¹⁰⁹Sn in the d5/2–g7/2–s1/2–d3/2–h11/2 shell model with a Gaussian force

¹⁰⁹Sn is modelled as nine neutrons outside an inert ¹⁰⁰Sn core, in the finite basis of the orbits 1d5/2, 0g7/2, 2s1/2, 1d3/2 and 0h11/2 at ε = 0, 0.2, 2.4, 2.6 and 3 MeV. They interact only through the force v exp(−r₁₂²/b²), for oscillator orbitals of length b, with v = −24 MeV in spin singlets and −6 MeV in triplets. Bound the ground-state energy E, the lowest of 1,656,029 levels.

Bounds are rounded outwards (lower ones down, upper ones up). Gaps come from the printed numbers, and each set of other percentages is rounded to sum to 100%, counting any unlisted rest.

Some diagonal elements of the interaction V, in MeV:
d5/2–d5/2, J = 0, 2, 4: −1.29, −0.56, −0.33
d5/2–g7/2, J = 1…6: −0.31, −0.28, −0.19, −0.27, −0.19, −0.69
d5/2–s1/2, J = 2, 3: −0.84, −0.18
g7/2–g7/2, J = 0, 2, 4, 6: −1.31, −0.66, −0.35, −0.23
g7/2–s1/2, J = 3, 4: −0.16, −0.44
s1/2–s1/2, J = 0: −1.23
Between J = 0 pairs in d5/2, g7/2, s1/2, d3/2, h11/2, V ≈ [−1.29, −0.35, −0.48, −0.86, −0.49; −0.35, −1.31, −0.16, −0.35, −0.82; −0.48, −0.16, −1.23, −0.39, −0.21; −0.86, −0.35, −0.39, −0.94, −0.33; −0.49, −0.82, −0.21, −0.33, −1.36].

Average over all determinants of (d5/2)⁶ (g7/2)³. Pair counts times means of the unrounded V are 15·(−0.47177) for d5/2–d5/2, 18·(−0.35578) for d5/2–g7/2 and 3·(−0.38306) for g7/2–g7/2. With Σε = 0.6, this centroid gives E ≤ −14.02.

H is the sum over 36 pairs of V + (ε₁ + ε₂)/8, whose lowest eigenvalues are at least −2.723 (J = 0⁺), −1.683 (J = 2⁺), −1.175 (J = 0⁺) and −1.112 (J = 4⁺). So E ≥ 36·(−2.723) ≥ −98.03. By Sasaki's bound one pair state holds at most (9 − 1)/2 = 4 pairs, so filling the multiplets gives E ≥ 4·(−2.723) + 20·(−1.683) + 4·(−1.175) + 8·(−1.112) ≥ −58.15.

Minimizing ⟨H⟩ over two-body density matrices that obey necessary conditions gives a lower bound. Coupled to good angular momentum, the matrix has 160 entries. D, Q and G require ⟨O†O⟩ ≥ 0 for O = aa, a†a† and a†a, and T1 and T2 require ⟨O†O + OO†⟩ ≥ 0 for a†a†a† and a†a†a, in blocks labelled by the rank and parity of O. Where a row's optimum clearly violates a block not yet imposed, one is named.
conditions | blocks, largest size | E ≥ | gap | violated eigenvalue | time
D | 17, 9 | −98.03 | 4620% | G(1⁺): −3.6 | 60 ms
DQ | 34, 9 | −98.01 | 4619% | G(1⁺): −3.5 | 0.1 s
DG | 37, 14 | −17.64 | 103% | Q(4⁺): −0.027 | 0.2 s
DQG | 54, 14 | −17.63 | 103% | T2(7/2⁺): −0.19 | 0.3 s
+T1 | 81, 37 | −17.40 | 90% | T2(9/2⁺): −0.077 | 2 s
+T2 | 112, 118 | −16.87 | 60% | – | 16 s
From above, Hartree–Fock (0.3 s) gives −14.49 and diagonalization in the better parity sector (828,422 states, 120 s) gives −15.80. So −16.87 ≤ E ≤ −15.80 MeV, with the lower bound from the +T2 row, whose own certificate isn't printed. Gaps to that upper bound are shares of 1.78 MeV, the trial state's gain below the centroid.

In the trial state, the DQG certificate's squares make up its gap of 1.83 MeV (G 80%, D 17%, Q 3%). Of its 20 G blocks, these matter most. Listed, from unrounded values, are the lowest eigenvalue at the DQ optimum, the MeV lost if the block is dropped, its squares' value in the trial state, and the main transitions in its leading square.
block | eigenvalue | loss | value | transitions
(1⁺) | −3.50 | 9.2 | 0.50 | 66% h11/2→h11/2, 13% d3/2→d5/2, 12% d5/2→d5/2
(3⁺) | −3.50 | 1.1 | 0.35 | 36% h11/2→h11/2, 22% s1/2→d5/2, 18% d5/2→d5/2
(2⁺) | −3.02 | 0.43 | 0.26 | 42% d3/2→d5/2, 18% s1/2→d5/2, 10% g7/2→d5/2
(2⁻) | −1.37 | 0.25 | 0.05 | 97% h11/2→g7/2
(5⁺) | −3.50 | 0.12 | 0.08 | 99% h11/2→h11/2
(3⁻) | −1.77 | 0.11 | 0.04 | 60% h11/2→d5/2, 36% h11/2→g7/2
(4⁺) | −2.84 | 0.091 | 0.10 | 44% s1/2→g7/2, 17% d3/2→g7/2, 14% d3/2→d5/2
(4⁻) | −1.77 | 0.074 | 0.02 | 44% h11/2→d3/2, 36% h11/2→g7/2, 11% h11/2→d5/2

The orbits' occupations (uncertified), and the number of pairs in the fullest J = 0 state, with I the total spin:
optimum | d5/2 | g7/2 | s1/2 | d3/2 | h11/2 | pairs | ⟨I²⟩
DQ | 3.00 | 2.31 | 0.75 | 1.32 | 1.62 | 36.00 | −881.8
DQG | 4.12 | 4.12 | 0.23 | 0.32 | 0.21 | 1.97 | 0.03
+T1 | 4.36 | 3.96 | 0.16 | 0.27 | 0.25 | 1.94 | 0.2
+T2 | 4.59 | 3.89 | 0.12 | 0.23 | 0.17 | 2.01 | 0.8
Hartree–Fock | 5.93 | 3.02 | 0.04 | 0.01 | 0 | 0.98 | 15.2
diagonalization | 4.91 | 3.71 | 0.10 | 0.18 | 0.11 | 1.65 | 15.8

With ⟨H⟩ ≤ −15.8 added, the last rung proves that the lowest state has, on average, 2.58 to 5.99 nucleons in d5/2, 2.20 to 5.95 in g7/2, 0.00 to 0.99 in s1/2, 0.00 to 1.23 in d3/2 and 0.00 to 1.06 in h11/2.